A local average in the hard-core lattice gas on the hexagonal diamond lattice

The infinite hexagonal diamond lattice has sites A, B, C and D in each cell (x,y,z). The bonds are A–B, A–B(−1,0,0), A–B(0,−1,0), A–D(0,0,−1), B–C, C–D, C–D(1,0,0), C–D(0,1,0) and their translates, where a bare letter means cell 0. Each site holds n = 0 or 1 particles. The Boltzmann weight has a factor (1 − nᵢnⱼ) for each bond. Bound ⟨nᵢ⟩ on site C, averaged over the lattice's symmetries, in any periodic Gibbs state.

Bounds are rounded outwards (lower ones down, upper ones up), and the gaps between them come from the printed numbers.

Averaging over lattice symmetries keeps a state Gibbs. In a Gibbs state any finite set of free sites has Boltzmann probabilities given its boundary (the Dobrushin–Lanford–Ruelle equations), but the boundary's distribution is unknown. So any quantity's average lies between its least and greatest conditional mean, and terms that average to zero by symmetry may be added to it first. The tables give these conditional means, with one boundary state for each distinct row of means, and in each ⟨X⟩ is the wanted average. Boundary states that break an exclusion, or leave the free sites no allowed state, cannot occur and are left out.

Let site 0 = A be free, with the boundary 1 = B, 2 = B(−1,0,0), 3 = B(0,−1,0), 4 = D(0,0,−1). Take X = n₀ and Y = (n₁ + n₂ + n₃ + n₄)/4. By symmetry ⟨X⟩ = ⟨Y⟩.
boundary | odds 0:1 | X | Y | X − (2/3)(X − Y) | X − (1/3)(X − Y)
0000 | 1:1 | 1/2 | 0 | 1/6 | 1/3
0001 | 1:0 | 0 | 1/4 | 1/6 | 0.083
0011 | 1:0 | 0 | 1/2 | 0.333 | 0.167
0111 | 1:0 | 0 | 3/4 | 0.500 | 0.250
1111 | 1:0 | 0 | 1 | 0.667 | 1/3
X − (2/3)(X − Y) is least at 0000 and 0001, so ⟨X⟩ ≥ 1/6. X − (1/3)(X − Y) is greatest at 0000 and 1111, so ⟨X⟩ ≤ 1/3.

Let sites 0 = B(−1,0,0) and 1 = A be free, with the boundary 2 = A(−1,0,0), 3 = A(−1,1,0), 4 = C(−1,0,0), 5 = B, 6 = B(0,−1,0), 7 = D(0,0,−1). Take X = (n₀ + n₁)/2, Y = (n₂ + n₃ + n₄ + n₅ + n₆ + n₇)/6, V = (n₀n₇ + n₁n₄)/2 and W = (n₂n₄ + n₃n₄ + n₅n₇ + n₆n₇)/4. By symmetry ⟨X⟩ = ⟨Y⟩ and ⟨V⟩ = ⟨W⟩.
boundary | odds 00:01:10 | X | Y | V | W | X − (1/2)(X − Y) + (1/3)(V − W) | X − (1/5)(X − Y) + (2/15)(V − W)
000000 | 1:1:1 | 1/3 | 0 | 0 | 0 | 1/6 | 4/15
000001 | 1:0:1 | 1/4 | 1/6 | 1/4 | 0 | 0.292 | 4/15
000010 | 1:0:1 | 1/4 | 1/6 | 0 | 0 | 0.208 | 0.233
000011 | 1:0:1 | 1/4 | 1/3 | 1/4 | 1/4 | 0.292 | 4/15
000110 | 1:0:1 | 1/4 | 1/3 | 0 | 0 | 0.292 | 4/15
000111 | 1:0:1 | 1/4 | 1/2 | 1/4 | 1/2 | 0.292 | 4/15
001001 | 1:0:0 | 0 | 1/3 | 0 | 0 | 1/6 | 0.067
001011 | 1:0:0 | 0 | 1/2 | 0 | 1/4 | 1/6 | 0.067
001110 | 1:0:0 | 0 | 1/2 | 0 | 0 | 0.250 | 0.100
001111 | 1:0:0 | 0 | 2/3 | 0 | 1/2 | 1/6 | 0.067
011110 | 1:0:0 | 0 | 2/3 | 0 | 1/4 | 0.250 | 0.100
011111 | 1:0:0 | 0 | 5/6 | 0 | 3/4 | 1/6 | 0.067
110110 | 1:0:0 | 0 | 2/3 | 0 | 0 | 0.333 | 0.133
110111 | 1:0:0 | 0 | 5/6 | 0 | 1/2 | 0.250 | 0.100
111111 | 1:0:0 | 0 | 1 | 0 | 1 | 1/6 | 0.067
X − (1/2)(X − Y) + (1/3)(V − W) is least at 000000, 001001 and four other rows, so ⟨X⟩ ≥ 1/6. X − (1/5)(X − Y) + (2/15)(V − W) is greatest at 000000, 000001 and three other rows, so ⟨X⟩ ≤ 4/15.

Using every such identity gives a linear program for the boundary states' probabilities. Each row below adds one set of free sites, which replaces any that it contains. Gaps are relative to |⟨nᵢ⟩|, which is 0.218 at the Monte Carlo estimate.
region added | unknowns | ⟨nᵢ⟩ ≥ | ⟨nᵢ⟩ ≤ | gap | time
each single site | 8 | 0.166 | 0.334 | 77% | <0.01 s
D(0,0,−1), A | 13 | 0.166 | 0.286 | 55% | <0.01 s
B(−1,0,0), A | 37 | 0.166 | 0.259 | 43% | 0.01 s
B(0,−1,0), A(1,−1,0), A | 157 | 0.191 | 0.259 | 31% | 0.04 s
B(−1,0,0), C(−1,0,0), A | 288 | 0.197 | 0.259 | 28% | 0.1 s
A, B, A(1,0,0), A(0,1,0) | 352 | 0.203 | 0.259 | 26% | 0.1 s
B(0,−1,0), A(1,−1,0), A, B, A(1,0,0) | 1,440 | 0.204 | 0.245 | 19% | 6 s
B(0,−1,0), A(1,−1,0), B(1,−1,0), A, B, A(1,0,0) | 782 | 0.204 | 0.245 | 19% | 0.7 s

In row 5, the range is [0.000, 0.501] from one region and its own symmetries alone, [0.176, 0.267] with identities between single sites and [0.194, 0.259] with those between pairs. With an added weight w^(nᵢ) for each site, row 5 gives [0.187, 0.234] at w = 4/5, [0.191, 0.244] at w = 7/8, [0.203, 0.274] at w = 8/7 and [0.206, 0.284] at w = 5/4.